Sharing the kinetic energy among the terms of the potential 0.5r + 4r² + r⁴

In the continuum in three dimensions, H = −∇² + V(r) (ħ = 1, mass ½), with V(r) = 0.5r + 4r² + r⁴. Bound the lowest level E for ℓ = 0, ℓ = 4 and ℓ = 6 by splitting H into three one-term problems. Errors, in brackets, are relative to the kinetic energy.

Bounds are rounded outwards (lower ones down, upper ones up), and the scaled levels ε are rounded down. Errors come from the printed numbers.

Give each term a share x of T = −∇². The lowest level of a sum is at least the sum of the lowest levels, which by scaling are 0.5^(2/3) x^(1/3) ε for 0.5r, 2√x ε for 4r² and x^(2/3) ε for r⁴. Each ε is the level for coefficients of unit size. It depends on λ, where the centrifugal term is (λ² − ¼)/r². For r², ε = 2 + 2λ. Validated node counts bound ε from below in the other cases. The best shares make ⟨T⟩ equal in the pieces' own ground states. Next, λ²/r² can have its own shares y, so that a piece's kinetic part is proportional to x(−d²/dr² − 1/(4r²)) + yλ²/r², and its own λ is λ√(y/x). The best y make the pieces agree on ⟨1/r²⟩ too. Moments are uncertified, as is a piece's slack, which is its energy in the true state minus its lowest level. Errors are measured from the middle of the true level's interval.

For ℓ = 0, λ = 0.5, and the true level has 7.09969 < E < 7.09970, ⟨T⟩ ≈ 3.75 and ⟨1/r²⟩ ≈ 4.87. With ε = 2.3381, 3 and 3.79967, equal shares give 1.021 + 3.464 + 1.827, or E ≥ 6.31 (21%), and ⟨T⟩ ≈ 1.02, 5.20 and 3.65. Shares 0.0475, 0.6425 and 0.31 give 0.5334 + 4.8094 + 1.7404, or E ≥ 7.083 (0.45%), with ⟨T⟩ ≈ 3.74, 3.74 and 3.74, and ⟨1/r²⟩ ≈ 5.40, 4.99 and 4.52. With both kinds of share:
term | x | y | own λ | ε | level | ⟨1/r²⟩ | share of slack
0.5r | 0.042 | 0.0585 | 0.59010 | 2.43842 | 0.5340 | 4.87 | 16%
4r² | 0.628 | 0.6745 | 0.51818 | 3.03636 | 4.8124 | 4.87 | 27%
r⁴ | 0.33 | 0.267 | 0.44975 | 3.64673 | 1.7415 | 4.87 | 57%
This sums to E ≥ 7.087 (0.34%), so y removes 24% of the error. The radial function exp(−½(r/b)²) has ⟨H⟩ ≈ 1.5/b² + 0.56419b + 6b² + 3.75b⁴. At b = 0.631 that is 3.76732 + 0.35600 + 2.38897 + 0.59450, so E ≤ 7.1068 (0.19%). The radial function exp(−½(r/b)^2.1) has ⟨H⟩ ≈ 1.626797/b² + 0.543636b + 5.53872b² + 3.13535b⁴. At b = 0.658 that is 3.75735 + 0.35771 + 2.39807 + 0.58775, so E ≤ 7.1009 (0.032%).

For ℓ = 4, λ = 4.5, and the true level has 28.42336 < E < 28.42337, ⟨T⟩ ≈ 16.1 and ⟨1/r²⟩ ≈ 0.639. With ε = 5.79442, 11 and 19.3012, equal shares give 2.53 + 12.70 + 9.28, or E ≥ 24.5 (24%), and ⟨T⟩ ≈ 2.53, 19.1 and 18.6. Shares 0.0208, 0.468 and 0.5112 give 1.0039 + 15.0503 + 12.3399, or E ≥ 28.394 (0.18%), with ⟨T⟩ ≈ 16.1, 16.1 and 16.1, and ⟨1/r²⟩ ≈ 0.666, 0.650 and 0.627. With both kinds of share:
term | x | y | own λ | ε | level | ⟨1/r²⟩
0.5r | 0.014 | 0.0225 | 5.7048 | 6.63143 | 1.00685 | 0.639
4r² | 0.4 | 0.484 | 4.9500 | 11.9 | 15.05244 | 0.639
r⁴ | 0.586 | 0.4935 | 4.1296 | 17.6475 | 12.35800 | 0.639
This sums to E ≥ 28.4172 (0.038%), so y removes 79% of the error. The radial function r⁴ exp(−½(r/b)^2.2) has ⟨H⟩ ≈ 7.070315/b² + 1.01368b + 17.13947b² + 21.39705b⁴. At b = 0.663 that is 16.08465 + 0.67207 + 7.53398 + 4.13436, so E ≤ 28.4251 (0.011%).

For ℓ = 6, λ = 6.5, and the true level has 40.27978 < E < 40.27979, ⟨T⟩ ≈ 23.2 and ⟨1/r²⟩ ≈ 0.469. With ε = 7.1559, 15 and 28.8151, equal shares give 3.1256 + 17.3205 + 13.8529, or E ≥ 34.2 (26%), and ⟨T⟩ ≈ 3.13, 26.0 and 27.7. Shares 0.0165, 0.417 and 0.5665 give 1.1476 + 19.3727 + 19.7282, or E ≥ 40.248 (0.14%), with ⟨T⟩ ≈ 23.2, 23.2 and 23.2, and ⟨1/r²⟩ ≈ 0.484, 0.476 and 0.463. With both kinds of share:
term | x | y | own λ | ε | level | ⟨1/r²⟩
0.5r | 0.011 | 0.0175 | 8.1985 | 8.21702 | 1.15122 | 0.469
4r² | 0.34 | 0.43 | 7.3098 | 16.6196 | 19.38162 | 0.469
r⁴ | 0.649 | 0.5525 | 5.9973 | 26.3368 | 19.74208 | 0.469
This sums to E ≥ 40.2749 (0.021%), so y removes 85% of the error. The radial function r⁶ exp(−½(r/b)^2.2) has ⟨H⟩ ≈ 9.8926/b² + 1.17491b + 22.76993b² + 36.3343b⁴. At b = 0.652 that is 23.27101 + 0.76604 + 9.67959 + 6.56610, so E ≤ 40.2828 (0.013%).